Choosing moments to bound the energy of an acyclic C₁₄H₁₆ hydrocarbon in the extended Hubbard model

The molecule is C₁₄H₁₆, with the SMILES C=CC=CC(=C)C(=C)C(C=C)=CC=C. Its 14 carbons, numbered in that order, have one π orbital each, and the 13 bonds are 1–2–3–4–5–6, 7–8, 9–10–11, 12–13–14, 5–7, 7–9 and 9–12. The Hamiltonian is H = −Σ tᵢⱼhᵢⱼ + U Σ nᵢ↑nᵢ↓ + V Σ (nᵢ − 1)(nⱼ − 1), where hᵢⱼ = Σσ (c†ᵢσ cⱼσ + h.c.) hops along a bond. The hopping tᵢⱼ is 0.9 on 2–3, 4–5, 5–7, 7–9, 9–10 and 12–13, and 1.1 on the other bonds, with U = 4 and V = 1.5 on the bonds.

E₀ is the lowest energy of this finite lattice model with 14 π electrons. Which of nine families of constraints raise a lower bound on it most?

Bounds are rounded outwards (lower ones down, upper ones up), and in the table of candidates, shares between 1.5% and 2% are rounded down. Unless stated otherwise, gaps and percentages come from the printed numbers.

The Hückel levels are ±2.174, ±1.810, ±1.484, ±1.283, ±0.965, ±0.573 and ±0.470, so 14 free electrons close a shell below a gap of 0.940, at a total of −17.52. With the interaction, the best determinant found, which breaks spin symmetry with |n↑ − n↓| up to 0.68, gives E₀ ≤ −8.782, and a matrix-product state of bond dimension 200 gives E₀ ≤ −10.521. Their difference, 1.739, serves as the correlation energy.

A ground state makes the matrix ⟨A†B⟩ positive semidefinite for A, B in any list of operators, and has ⟨A†(Σnᵢ − 14)⟩ = 0, so the least ⟨H⟩ under these conditions is a lower bound. The first list has 1, cᵢσ, nᵢ, nᵢ↑nᵢ↓, cᵢ↑cᵢ↓, the spins Sᵢ and their adjoints. Averaging over spin rotations and particle–hole conjugation leaves 427 unknown moments, and the bound is −17.519, which up to rounding is no better than dropping the interaction. No state has the optimal moments found. They make atom 2 empty, single and double with probabilities p₀ = 0.000, p₁ = 1.000 and p₂ = 0.000, for which Cauchy–Schwarz limits √(⟨h₁₂⟩² + ⟨h₂₃⟩²) to √(8p₁)(√p₀ + √p₂) = 0.00, yet they have √(1.828² + 0.801²) = 2.00.

At atom 5 the equations of motion are
  [c₅↑, H] = −0.9c₄↑ − 1.1c₆↑ − 0.9c₇↑ + 4n₅↓c₅↑ + φc₅↑,
  [n₅↓c₅↑, H] = 4n₅↓c₅↑ + φn₅↓c₅↑ − 0.9(n₅↓c₄↑ − S⁻₅c₄↓ + c†₄↓c₅↑c₅↓) − 1.1(n₅↓c₆↑ − S⁻₅c₆↓ + c†₆↓c₅↑c₅↓) − 0.9(n₅↓c₇↑ − S⁻₅c₇↓ + c†₇↓c₅↑c₅↓),
where φ = 1.5(n₄ − 1) + 1.5(n₆ − 1) + 1.5(n₇ − 1) is the potential of the other atoms.
They suggest some of these nine candidates, each taken together with adjoints, spin-rotated images and i ↔ j:
- Hubbard operators: nᵢ↓cᵢ↑ on the 14 atoms
- bond hops: c†ᵢσ cⱼσ′ on the 13 bonds
- spin-dressed electrons: Sᶻᵢcⱼ↑ + S⁻ᵢcⱼ↓ on the 13 bonds
- pair-dressed holes: c†ⱼ↓cᵢ↑cᵢ↓ on the 13 bonds
- electron triples: cᵢ↑cᵢ↓cⱼ↑ on the 13 bonds
- spin-dressed Hubbard operators: Sᶻᵢ(nⱼ↓ − ½)cⱼ↑ + S⁻ᵢ(nⱼ↑ − ½)cⱼ↓ on the 13 bonds
- distant spin dressings: Sᶻᵢcₖ↑ + S⁻ᵢcₖ↓ on the 15 pairs i, k two bonds apart
- two-site density matrices: ρ ⪰ 0 on the 13 bonds
- three-site density matrices: ρ ⪰ 0 on the 15 connected triples

Each round tries every candidate left. The table gives the share of the remaining gap that it closes, and the best is kept. A row ends when its family is kept, and too large means over 3500 moments. We stop after six rounds. Figures for sets whose bounds aren't printed use unrounded values.

candidate | round 1 | round 2 | round 3 | round 4 | round 5 | round 6
Hubbard operators | 46% | 0% | 0.2% | 11% | 16%
bond hops | 92%
spin-dressed electrons | 0% | 1.5% | 23%
pair-dressed holes | 34% | 1% | 0% | 8% | 10% | 8%
electron triples | 0% | 1% | 6% | 5% | 1% | 1%
spin-dressed Hubbard operators | 0% | 0% | 0% | 12%
distant spin dressings | 0% | 0% | 0.1% | 5% | 10% | too large
two-site density matrices | 29% | 4% | 0% | 0% | 0% | 0%
three-site density matrices | 78% | 25%

round | added | moments | largest block | seconds for the kept set | E₀ ≥ | gap/correlation energy
1 | bond hops | 880 | 28 | 0.9 | −11.097 | 33%
2 | three-site density matrices | 1358 | 28 | 4.0 | −10.955 | 25%
3 | spin-dressed electrons | 1610 | 40 | 4.0 | −10.856 | 19%
4 | spin-dressed Hubbard operators | 2114 | 66 | 9.1 | −10.816 | 17%
5 | Hubbard operators | 2456 | 80 | 12 | −10.770 | 14%
6 | pair-dressed holes | 3338 | 106 | 15 | −10.749 | 13%

The spin-dressed electrons work together with the three-site density matrices: they raise the bound by 0.009 in round 2, but by 0.099 in round 3. Once the bond hops are in, the gain from three-site density matrices falls from 5.428 to 0.142. Leaving one family out of the final set multiplies its gap by 2.0 (bond hops), 1.54 (three-site density matrices), 1.68 (spin-dressed electrons), 1.17 (spin-dressed Hubbard operators), 1.17 (Hubbard operators) and 1.09 (pair-dressed holes).

Here are some uncertified moments of the optima found, beside the trial state's. Some spin correlations are left out.

moment | round 1 | round 2 | round 6 | trial state
⟨n₁↑n₁↓⟩ | 0.124 | 0.130 | 0.132 | 0.129
⟨n₂↑n₂↓⟩ | 0.142 | 0.147 | 0.148 | 0.146
⟨n₃↑n₃↓⟩ | 0.142 | 0.139 | 0.149 | 0.149
⟨n₄↑n₄↓⟩ | 0.143 | 0.138 | 0.150 | 0.149
⟨n₅↑n₅↓⟩ | 0.161 | 0.163 | 0.167 | 0.162
⟨h₁₂⟩ | 1.588 | 1.611 | 1.639 | 1.662
⟨h₂₃⟩ | 0.736 | 0.684 | 0.637 | 0.584
⟨h₃₄⟩ | 1.509 | 1.532 | 1.575 | 1.602
⟨h₄₅⟩ | 0.766 | 0.728 | 0.659 | 0.570
⟨h₅₆⟩ | 1.494 | 1.501 | 1.535 | 1.597
⟨S₁·S₂⟩ | – | −0.479 | −0.490 | −0.505
⟨S₂·S₃⟩ | – | −0.130 | −0.102 | −0.081
⟨S₃·S₄⟩ | – | −0.460 | −0.447 | −0.459
⟨S₄·S₅⟩ | – | −0.148 | −0.098 | −0.073

The mean occupations per one-electron orbital, each rounded on its own, are:

level | round 1 | round 2 | round 6 | trial state
−2.174 | 1.949 | 1.948 | 1.937 | 1.923
−1.810 | 1.930 | 1.927 | 1.925 | 1.915
−1.484 | 1.910 | 1.906 | 1.905 | 1.888
−1.283 | 1.891 | 1.888 | 1.878 | 1.872
−0.965 | 1.874 | 1.871 | 1.865 | 1.859
−0.573 | 1.800 | 1.803 | 1.800 | 1.810
−0.470 | 1.772 | 1.775 | 1.739 | 1.784
0.470 | 0.228 | 0.225 | 0.261 | 0.216
0.573 | 0.200 | 0.197 | 0.200 | 0.190
0.965 | 0.126 | 0.130 | 0.135 | 0.141
1.283 | 0.109 | 0.112 | 0.122 | 0.128
1.484 | 0.090 | 0.094 | 0.095 | 0.112
1.810 | 0.070 | 0.073 | 0.075 | 0.086
2.174 | 0.051 | 0.052 | 0.063 | 0.077

With the multipliers checked in interval arithmetic, the families kept give −10.749 ≤ E₀ ≤ −10.521. For other values of V, here is the bracket with the first list and Hubbard operators, and the share of it that one more family closes.

V | 0 | 0.5 | 1 | 2 | 4
E₀ ≤ | −8.145 | −8.809 | −9.585 | −11.718 | −27.688
E₀ ≥ | −9.048 | −10.390 | −12.085 | −17.170 | −33.686
bond hops | 12% | 56% | 75% | 87% | 84%
spin-dressed electrons | 62% | 29% | 13% | 5% | 3%
pair-dressed holes | 10% | 5% | 3% | 3% | 2%
electron triples | 0% | 7% | 10% | 11% | 6%
spin-dressed Hubbard operators | 38% | 15% | 5% | 1% | 1%
distant spin dressings | 33% | 18% | 10% | 2% | 2%
two-site density matrices | 0% | 7% | 10% | 11% | 6%
three-site density matrices | 38% | 58% | 67% | 72% | 84%